The 3dπ level of He⁺ beside an antiproton at R = 8 bohr

An electron in ℝ³ has H = −½Δ − 2/r_A + 1/r_B in atomic units, with A and B fixed 8 apart. In ξ = (r_A+r_B)/8 and η = (r_B−r_A)/8, 3dπ has axial angular momentum m = 1, no node in ξ and one node in η. We enclose the 3dπ eigenvalue E.

Bounds are rounded outwards (lower ones down, upper ones up). Gaps and percentages come from the printed numbers, unless stated otherwise.

At R = 0 the level is the 3d state of charge 1, at −1/18. At large R, 3dπ becomes A's n = 3 parabolic state with n₁ = 0, n₂ = 1, at −2/9.

With E = −(1/32)p², 2r_Ar_B(H−E) splits into
X = −∂(ξ²−1)∂ + 1/(ξ²−1) + p²(ξ²−1) − 8ξ on ξ > 1 and Y = −∂(1−η²)∂ + 1/(1−η²) + p²(1−η²) − 24η on |η| < 1.
Let α be X's lowest eigenvalue, and β Y's second. Both grow with p, and they cancel at the p of 3dπ. So any p and λ with α ≥ λ ≥ −β prove E ≥ −(1/32)p², and the reverse inequalities prove the reverse.

For a lower bound take p = 1.75 and λ = −3.68, and put ν = 8/2p = 16/7 and x = 3.5(ξ−1). Expand in Laguerre functions, f = √x e^(−x/2) Σ cₖLₖ⁽¹⁾(x), whose squared norms go as the binomials C(k+1,1). X is the diagonal 7(k+1) − ν(ν−1) − 8, plus D†D with D = x d/dx + x/2 − 9/7, minus 1.75/(x+7). D†D is a sum of squares that link neighbouring k. The last term is −1/4 plus more squares, since f²x/(x+7) is the minimum of (f−d)² + xd²/7 over a second series d with coefficients dₖ. Dropping the squares that reach k ≥ 2 can only lower X + 3.68. It leaves a diagonal tail ≥ 13.4 and this form, exact in the proof and rounded here:
−0.5088c₀² + 12.98c₁² + (0.7857c₀ + 2c₁)² + 0.25(c₀ − d₀)² + 0.5(c₁ − d₁)² + 0.07143(d₀ − d₁)².
Gaussian elimination, here and below on the exact form, gives the pivots 0.321 (d₀), 0.164 (c₀), 0.537 (d₁), 2.43 (c₁). Each negative one counts an eigenvalue under λ, and with no negative pivot, α ≥ −3.68.

On series Σ (2l+1)uₗPₗ⁽¹⁾(η) of associated Legendre functions, Y − 3.68 has the form Σ C(l+1,2)[(2l+1)(l²+l−27.68)uₗ² + 24(l+2)(uₗ−uₗ₊₁)² + 3.0625(l+2)(l+3)(uₗ−uₗ₊₂)²/(2l+3)]. Dropping the squares that reach l ≥ 8 leaves a tail ≥ 44.32 and this symmetric 7×7 band matrix:
l | diagonal | to l+1 | to l+2 | pivot
1 | 2.31 | −72 | −7.35 | 2.31
2 | 61.05 | −288 | −26.25 | −2183
3 | 418.0 | −720 | −61.25 | 517
4 | 1612 | −1440 | −116.9 | 627
5 | 4602 | −2520 | −197.9 | 888
6 | 10578 | −4032 | – | 1703
7 | 16124 | – | – | 3350
With one negative pivot, β ≥ 3.68 and E ≥ −(1/32)(1.75)² ≥ −0.0958.

For an upper bound keep every square, but set the coefficients with k ≥ 2 or l ≥ 8 to zero, which can only raise α and β. At p = 1.74, λ = −3.71 and ν = 200/87, X + 3.71 gives
−0.5659c₀² + 12.79c₁² + (0.7989c₀ + 2c₁)² + 2(−0.2011c₁)² + 0.25(c₀ − d₀)² + 0.5(c₁ − d₁)² + 0.07184(d₀ − d₁)² + 0.2155d₁²,
which is about −1.0 at (d₀, c₀, d₁, c₁) = (7, 9, 0, −1), so α < −3.71. Y − 3.71 gives Σ C(l+1,2)[(2l+1)(l²+l−27.71)uₗ² + 24(l+2)(uₗ−uₗ₊₁)² + 3.0276(l+2)(l+3)(uₗ−uₗ₊₂)²/(2l+3)]:
l | diagonal | to l+1 | to l+2 | pivot
1 | 2.136 | −72 | −7.266 | 2.14
2 | 60.30 | −288 | −25.95 | −2366
3 | 416.0 | −720 | −60.55 | 511
4 | 1608 | −1440 | −115.6 | 610
5 | 4594 | −2520 | −195.6 | 779
6 | 10874 | −4032 | – | 726
7 | 22606 | – | – | −8336
With 2 negative pivots, β < 3.71 and E < −0.0946.

Keeping N Laguerre and L Legendre terms, and tuning p, gives these bounds on E. The spreads are the distances between the two bounds on α, and on β, at the true p.
N | L | α spread | β spread | lower | upper | gap/(−E) | time
0 | 0 | – | – | −1.33 | none | – | 7 ms
2 | 3 | 0.0007 | 13 | −0.307 | −0.050 | 271% | 8 ms
2 | 5 | 0.0007 | 2 | −0.125 | −0.091 | 36% | 8 ms
2 | 7 | 0.0007 | 0.03 | −0.09527 | −0.09493 | 0.36% | 7 ms
2 | 9 | 0.0007 | 6×10⁻⁵ | −0.0949698 | −0.0949606 | 0.0097% | 7 ms
3 | 9 | 1×10⁻⁵ | 6×10⁻⁵ | −0.09496374 | −0.09496290 | 0.00088% | 7 ms
4 | 11 | 7×10⁻⁷ | 3×10⁻⁸ | −0.0949629987 | −0.0949629905 | 8.6×10⁻⁶% | 8 ms
The first row, with no squares, solves 4p + 4/p − 16/p² = 26.25. With long cuts but one whole group of squares omitted, the bound is −0.560 without 24(1−η) (490% too low), −0.133 without p²(1−η²) (40% too low), −0.1000 without D†D (5.3% too low) and −0.09564 without the differences of the dₖ (0.71% too low).

Uncertified, the eigenfunctions of X and Y for 3dπ have ⟨ξ⟩ = 1.685, ⟨ξ²⟩ = 3.061, ⟨η⟩ = 0.438 and ⟨η²⟩ = 0.320. So ⟨1/r_A⟩ = (1/4)(1.685 + 0.438)/(3.061 − 0.320) = 0.194, ⟨1/r_B⟩ = (1/4)(1.685 − 0.438)/(3.061 − 0.320) = 0.114. Their unrounded values give ⟨−½Δ⟩ = 0.179 and, by the virial theorem, dE/dR = −0.010.

Changing the number of η nodes from 1, cuts that reach a gap of 0.01% before rounding give:
level | ξ, η nodes | p | N | L | E
2pπ | 0, 0 | 3.5 | 3 | 9 | [−0.37895, −0.37893]
3dπ | 0, 1 | 1.7 | 2 | 9 | [−0.094970, −0.094960]
4fπ | 0, 2 | 0.99 | 4 | 9 | [−0.030596, −0.030595]
5gπ | 0, 3 | 0.76 | 5 | 9 | [−0.018279, −0.018277]
6hπ | 0, 4 | 0.65 | 6 | 10 | [−0.013115, −0.013114]